Free energy of a spin-1/2 Heisenberg cluster on a 3×4 torus

Quantum spins a, b, c, d, e, f, g, h, i, j, k, l of size 1/2 have H = ΣJ S·S′ = a·b + a·d + b·c + c·d + e·f + e·h + f·g + g·h + i·j + i·l + j·k + k·l + 3 (a·e + a·i + b·f + b·j + c·g + c·k + d·h + d·l + e·i + f·j + g·k + h·l). With ħ and Boltzmann's constant 1, bound F = −T ln Z at T = 2.

Bounds are rounded outwards (lower ones down, upper ones up), and the gaps between them come from the printed numbers.

There are 2¹² = 4096 states. With X = S(S + 1) = 3/4, the means mₙ of Hⁿ over them are m₁ = 0, m₂ = ΣJ²XX′/3 = (12×(3/4)² + 12×9×(3/4)²)/3 = 45/2 and, with four triangles, aei, bfj, cgk and dhl, m₃ = (2/3)ΣΠ(JX) − ΣJ³XX′/6 = (2/3)(4×729/64) − 189/6 = −9/8. Exact integer traces give the next ones as 41697/32, −585/8, 6822819/64, 2083725/256.

Adding angular momenta, b·(a + c) ≥ −1, d·(a + c) ≥ −1, 3 (a·e + a·i + e·i) ≥ −9/4, 3 (b·f + b·j + f·j) ≥ −9/4, 3 (c·g + c·k + g·k) ≥ −9/4, 3 (d·h + d·l + h·l) ≥ −9/4, f·(e + g) ≥ −1, h·(e + g) ≥ −1, j·(i + k) ≥ −1 and l·(i + k) ≥ −1, so H ≥ −15. Parallel spins give the ceiling 12.

Z/4096 is the mean over the spectrum of φ(x) = exp(−(1/2)x), whose derivatives alternate in sign. A Gauss, Radau or Lobatto rule replaces the spectrum by a few weighted nodes with the same first K moments. It fixes none, one or both of those two ends as nodes, and the others are the roots of an orthogonal polynomial. By Hermite's remainder it overestimates Z if it has a node at −15, and otherwise underestimates it.
K = 2: Radau gives (1/11) φ(−15) + (10/11) φ(3/2) ≈ 164.4 + 0.4, so F ≥ −26.845.
   Radau gives (32/37) φ(−15/8) + (5/37) φ(12) ≈ 2.209 + 0.0003, so F ≤ −18.220.
K = 3: Lobatto gives 0.044314 φ(−15) + 0.8697 φ(−59/140) + 0.08594 φ(12) ≈ 80.12 + 1.07 + 0.0002, so F ≥ −25.430.
   Gauss, from the roots of 20x² + x − 450, gives 0.49736 φ(−4.7685) + 0.50264 φ(4.7185) ≈ 5.397 + 0.047, so F ≤ −20.024.
K = 4: Radau, from the roots of 5380x² − 13895x − 99804, gives 0.016106 φ(−15) + 0.6064 φ(−3.205) + 0.3775 φ(5.788) ≈ 29.12 + 3.01 + 0.02, so F ≥ −23.577.
   Radau, from the roots of 1628x² + 5747x − 26007, gives 0.33919 φ(−6.1343) + 0.6225 φ(2.604) + 0.03830 φ(12) ≈ 7.286 + 0.169 + 9×10⁻⁵, so F ≤ −20.653.
K = 5: Lobatto, from the roots of x² + 1.05768x − 17.0168, gives 0.008314 φ(−15) + 0.44580 φ(−4.6877) + 0.5181 φ(3.630) + 0.02782 φ(12) ≈ 15.032 + 4.646 + 0.084 + 7×10⁻⁵, so F ≥ −22.604.
   Gauss, from the roots of x³ − 0.021763x² − 57.914x + 1.6147, gives 0.1953 φ(−7.613) + 0.6115 φ(0.02788) + 0.1932 φ(7.607) ≈ 8.787 + 0.603 + 0.004, so F ≤ −21.115.
K = 6: Radau, from the roots of x³ − 3.1642x² − 49.798x + 59.910, gives 0.003783 φ(−15) + 0.28260 φ(−6.2816) + 0.5721 φ(1.150) + 0.1415 φ(8.296) ≈ 6.840 + 6.534 + 0.322 + 0.002, so F ≥ −21.871.
   Radau, from the roots of x³ + 4.6052x² − 41.580x − 72.300, gives 0.12937 φ(−8.4972) + 0.53565 φ(−1.5605) + 0.3184 φ(5.453) + 0.01659 φ(12) ≈ 9.057 + 1.169 + 0.021 + 4×10⁻⁵, so F ≤ −21.289.

Twenty traces took 36 s. Gaps are relative to −T ln 4096 − F, which is 4.77 at the last row's midpoint, and some odd K are skipped.
K | F ≥ | F ≤ | gap
6 | −21.871 | −21.289 | 12%
7 | −21.580 | −21.372 | 4.4%
8 | −21.457 | −21.397 | 1.3%
9 | −21.422 | −21.405 | 0.36%
10 | −21.4115 | −21.4079 | 0.075%
12 | −21.40907 | −21.40884 | 0.0048%
14 | −21.4089104 | −21.4089014 | 0.00019%
15 | −21.4089046 | −21.4089030 | 3.4×10⁻⁵%
For the lower bound at K = 6, the bond-by-bond floor −36 gives −30.460, and the floor −12.60 from a certified diagonalization gives −21.639.

The susceptibility has χT = tr M²e^(−H/T)/Z, with M = ΣSᶻ. The same rules bound that trace, on the spectrum weighted by M², and it is divided by the opposite bound on Z. The mean of M² over all states is ΣX/3 = 3, that of M²H is (2/9)ΣJXX′ = 6, and higher powers of H give 153/2, 6117/16, 159579/32, 557781/16. With K = 12:
T | F ≥ | F ≤ | χT ≥ | χT ≤
8 | −67.934 | −67.933 | 2.325 | 2.326
4 | −35.961 | −35.960 | 1.811 | 1.812
2 | −21.410 | −21.408 | 1.205 | 1.206
1 | −15.48 | −15.41 | 0.74 | 0.85
1/2 | −14.29 | −12.96 | 0.03 | 10.73